Sum-rule bounds on the frontier π polarizability of perylene

Perylene, C₂₀H₁₂, has the SMILES c1cc2cccc3c4cccc5cccc(c(c1)c23)c54, whose order numbers its heavy atoms. It is held planar, with these (y, z) in Å and their images under y → −y and z → −z: C1 (−2.42, −2.89), C2 (−1.23, −3.58), C3 (0, −2.88), C6 (2.43, −1.48), C7 (1.25, −0.74), C19 (0, −1.44). Hydrogens lie on the outer bisectors, with C–H = 1.09 Å. Ĥ is the Coulomb Hamiltonian of 6 of its 20 valence π electrons (126 electrons in all are frozen) in 11 orbitals: π₈² π₉² π₁₀² of Hartree–Fock (RHF) in 6-31G, and the lowest 8 of the 10 virtual π combinations closest to the STO-3G space. Its rounded integrals define a finite-basis problem, not the continuum one. Energies are in Eh, with totals counted from E(RHF) = −764.135 Eh. The Fock levels are π₈ −0.324, π₉ −0.319, π₁₀ −0.238, π₁₁ 0.110, π₁₂ 0.206 (12% each on C19 and C20), π₁₃ 0.212, π₁₄ 0.221, π₁₅ 0.226 (9% each on C19 and C20), π₁₆ 0.338, π₁₇ 0.354 and π₁₈ 0.407. Percentages are uncertified weights of orbitals on atoms and, below, of vectors in excitations i → a of the RHF determinant (only the largest are listed).

ψ is the lowest of 2325 ¹Ag states (in D₂h). An excited state n, at ω above it, has strength s = |⟨n|Z|ψ⟩|², where Z sums the electrons' coordinates. Bound α_zz = 2Σs/ω, and likewise α_yy, in atomic units, from the sums m_k = Σsωᵏ, which are expectation values in ψ, and a sharp floor under ω. Bounds are rounded outwards. Widths are taken from the printed bounds; other table entries, intermediate steps and diagnostics use unrounded values.

Z takes ψ into 2250 excited ¹B₁u states, as 61% π₁₀ → π₁₁, 18% π₉ → π₁₂ and 13% π₈ → π₁₃. The lowest (93% π₁₀ → π₁₁) has ω ≥ Δ = 0.223. Both ψ and Δ come from an untimed diagonalization, and are then verified. The sums are m₀ = 16.1655, m₁ = 4.95697, m₂ = 1.71732 and m₃ = 0.707397. Putting every ω at Δ gives Unsöld's α_zz ≤ 2m₀/Δ = 32.331/0.223 ≈ 145. The mean is a₁ = m₁/m₀ = 0.30664, so by convexity α_zz ≥ 32.331/0.30664 ≈ 105. With the variance b₁² = m₂/m₀ − a₁² ≈ 0.012206, the worst case is a 2×2 matrix with elements a₁, b₁ and a* that has one level at Δ. That needs a* = 0.223 + 0.012206/(0.30664 − 0.223) ≈ 0.3689, so α_zz ≤ 32.331/(0.30664 − 0.012206/0.3689) ≈ 119. From m₃ the true element is a₂ ≈ 0.6097, and 32.331/(0.30664 − 0.012206/0.6097) ≈ 112.8 is a lower bound again. In general the sums through m_2k fix k Lanczos steps, and α_zz = 2m₀/(a₁ − b₁²/(a₂ − b₂²/…)). As the derivatives of 1/ω alternate in sign, this is too low when cut off after a_k (Gauss), and too high when closed by the a* that puts a pole at Δ (Radau):
k | a_k | b_k | a* | α_zz ≥ | ≤ | width/middle
1 | 0.3066 | 0.1105 | 0.3689 | 105 | 119 | 12%
2 | 0.6097 | 0.3235 | 0.6577 | 112.8 | 115.7 | 2.5%
3 | 0.7878 | 0.2905 | 0.8720 | 115.03 | 115.47 | 0.38%
4 | 1.070 | 0.3789 | 0.9498 | 115.376 | 115.442 | 0.057%
5 | 1.335 | 0.4886 | 0.8432 | 115.420 | 115.435 | 0.013%

The 5 steps take 25 ms. At k = 2, Gauss puts the rounded strengths 14.61 at 0.271 and 1.55 at 0.646, and Radau 8.55 at 0.223, 7.40 at 0.384 and 0.21 at 0.967. The uncertified spectrum's main lines are 8.36 at 0.224 (93% π₁₀ → π₁₁), 6.17 at 0.367 (54% π₉ → π₁₂) and 0.593 at 0.375 (75% π₉ → π₁₅). Radau's pole at Δ gives 66% of its bound, and the real level 65% of α_zz. The upper side has 7.9% of the unrounded slack. The oscillator strengths sum to 2m₁ = 9.91, against 6 active electrons, and Kirkwood's continuum formula 4m₀²/6 = 174.2 is no lower bound here: it exceeds the upper one.

Y takes ψ into 2250 excited ¹B₂u states, as 35% π₈ → π₁₁, 32% π₁₀ → π₁₃ and 24% π₉ → π₁₄. The lowest (49% π₈ → π₁₁) has ω ≥ Δ = 0.255. Here m₀ = 18.71, so α_yy ≤ 37.43/0.255 ≈ 147, and then:
k | a_k | b_k | a* | α_yy ≥ | ≤ | width/middle
1 | 0.3691 | 0.07128 | 0.2995 | 101.4 | 106.4 | 4.8%
2 | 0.7269 | 0.2741 | 0.4308 | 103.37 | 104.01 | 0.62%
3 | 0.7634 | 0.3870 | 0.7054 | 103.68 | 103.84 | 0.15%

By each table's last row, the difference α_zz − α_yy lies in [11.580, 11.755], and its sign is settled at k = 2. At a frequency ν < 0.223, 2/ω becomes 1/(ω − ν) + 1/(ω + ν). At k = 5, the ν² coefficient of α_zz lies in [1775.7, 1779.6], and α_zz(ν) in:
ν | k = 1 | k = 2 | k = 5
0.067 | [110, 128] | [119.9, 124.5] | [124.088, 124.126]
0.13 | [128, 168] | [145, 161] | [158.79, 159.07]
0.2 | [183, 504] | [243, 446] | [417, 434]